A moment hierarchy for spins 1 on a polyhedron of 4 triangles, 4 quadrilaterals, 4 pentagons and 4 hexagons

All 22 sites have spin s = 1. H = Σ J Sᵢ·Sⱼ over 36 bonds:
J = 1 on the path 1–2–…–22, 1–9, 1–15, 2–7, 3–7, 4–14, 5–13, 6–8, 10–13, 10–15, 11–22, 12–19, 14–17, 16–21, 18–20, 20–22
It has 3.1×10¹⁰ states and 8 site symmetries. Enclose its ground-state energy E₀.

Bounds are rounded outwards (lower ones down, upper ones up). Gaps and percentages come from the printed bounds.

Luttinger–Tisza. As a matrix, J + diag(μ) ⪰ 0 for μ = 2.95 on {1,4,5,9,11,12,16,17}, 2.07 on {2,3,6,8,18,19,21,22}, 1.44 on {7,20} and 4 on {10,13,14,15}. Then H + ½Σ μSᵢ² is a sum of squares, and E₀ ≥ −½Σ μ s(s+1) = −½(8×2.95×2 + 8×2.07×2 + 2×1.44×2 + 4×4×2) ≥ −59.040. With s² instead, unentangled states have ⟨H⟩ ≥ −29.520.

Or split H into solvable pieces and their symmetry images, and add up the minima. S(A) sums the spins on the sites A:
  0.5 S₁·S(2,9,15) ≥ −0.5×1×(3 + 1) = −2 [8 images]
  S(10,14)·S(13,15) ≥ −2×(2 + 1) = −6
  0.5 S₁·S(2,15) ≥ −0.5×1×(2 + 1) = −1.5 [8 images]
  0.5 S(2,3,7)² ≥ 0; likewise S(6,7,8)², S(18,19,20)² and S(20,21,22)²
Pairs in several pieces get their full J: 2×0.5 = 1 on 1–2, 1–9, 1–15 (and pairs equivalent by symmetry). Subtract the squares' s(s+1) terms, 6×2 = 12. So E₀ ≥ −8×2 − 6 − 8×1.5 − 12 = −46. Luttinger–Tisza's optimum would make S(10,14)·S(13,15) ≈ −8.0, below its minimum.

Singlets on 1–15, 2–7, 3–4, 5–13, 6–8, 9–10, 11–22, 12–19, 14–17, 16–21, 18–20 give E₀ ≤ −11×2 = −22.

Matrix-product states of spin 0 keeping 10, 30, 100 and 300 multiplets (14 s) certify E₀ ≤ −37.533, −37.799, −37.816 and −37.816. From below, minimize ⟨H⟩ over moments that obey ⟨O†O⟩ ≥ 0 for O in a growing span of operators, and two commutator conditions that any ground state meets. Quadratics are Sᵢ·Sⱼ, Sᵢ×Sⱼ and the symmetric traceless tensors SᵢᵃSⱼᵇ (also with i = j). Gaps are relative to the best trial energy, −37.816:
  the identity and the 22 spins, which is Luttinger–Tisza with the best μ (36 moments, <0.1 s): E₀ ≥ −58.902, gap 56%
  + quadratics on the 36 bonds (412 moments, 0.3 s): E₀ ≥ −39.536, gap 4.5%
  + quadratics on 98 pairs within distance 2 (1711 moments, 4 s): E₀ ≥ −38.953, gap 3.0%
  + ⟨[H, Sᵢ·Sⱼ×Sₖ]⟩ = 0 on connected sites (1711 moments, 4 s): E₀ ≥ −38.946, gap 3.0%
  + ⟨[O†, [H, O]]⟩ ≥ 0 on bonds (1711 moments, 4 s): E₀ ≥ −38.916, gap 2.9%
So −1.7690 ≤ E₀/22 ≤ −1.7189. Entanglement gains at least −29.52 + 37.816 = 8.296, and the enclosure's width, 1.1, is 13% of that.

The quadratics gain 19.949 in reaching −38.953. That bound falls to −40.551 (8% of the gain lost) without Sᵢ·Sⱼ, falls to −48.042 (46% of the gain lost) without Sᵢ×Sⱼ and falls to −38.978 (under 1% of the gain lost) without the tensors.

Uncertified mean ⟨Sᵢ·Sⱼ⟩ in the last relaxation (trial state in brackets), for 60 of the 231 pairs:
  distance 1: −1.307 (−1.271) on 8 pairs like 1–2, −1.222 (−1.224) on 4 pairs like 1–9, −1.190 (−1.165) on 8 pairs like 1–15, −0.990 (−0.989) on 4 pairs like 2–3, −0.678 (−0.605) on 8 pairs like 2–7, −1.168 (−1.158) on 4 pairs like 10–13
  distance 2: 0.729 (0.759) on 8 pairs like 1–3
  distance 3: −0.779 (−0.796) on 4 pairs like 1–4
  distance 4: 0.808 (0.773) on 4 pairs like 1–5
  distance 5: −0.681 (−0.645) on 8 pairs like 1–19
The pieces' gap of 22% arises as the trial state's unrounded correlations give 0.5 S₁·S(2,9,15) ≈ −1.83 against −2, S(10,14)·S(13,15) ≈ −4.6 against −6, 0.5 S₁·S(2,15) ≈ −1.22 against −1.5 and 0.5 S(2,3,7)² ≈ 0.80 against 0.

With ⟨H⟩ at most the trial energy, quadratics and commutators certify that in any ground state ⟨Sᵢ·Sⱼ⟩, averaged over the 8 pairs like 2–7, is in [−0.914, −0.316], out of [−2, 1]. Likewise S(S+1) ≤ 11.2, so the total spin is at most 2.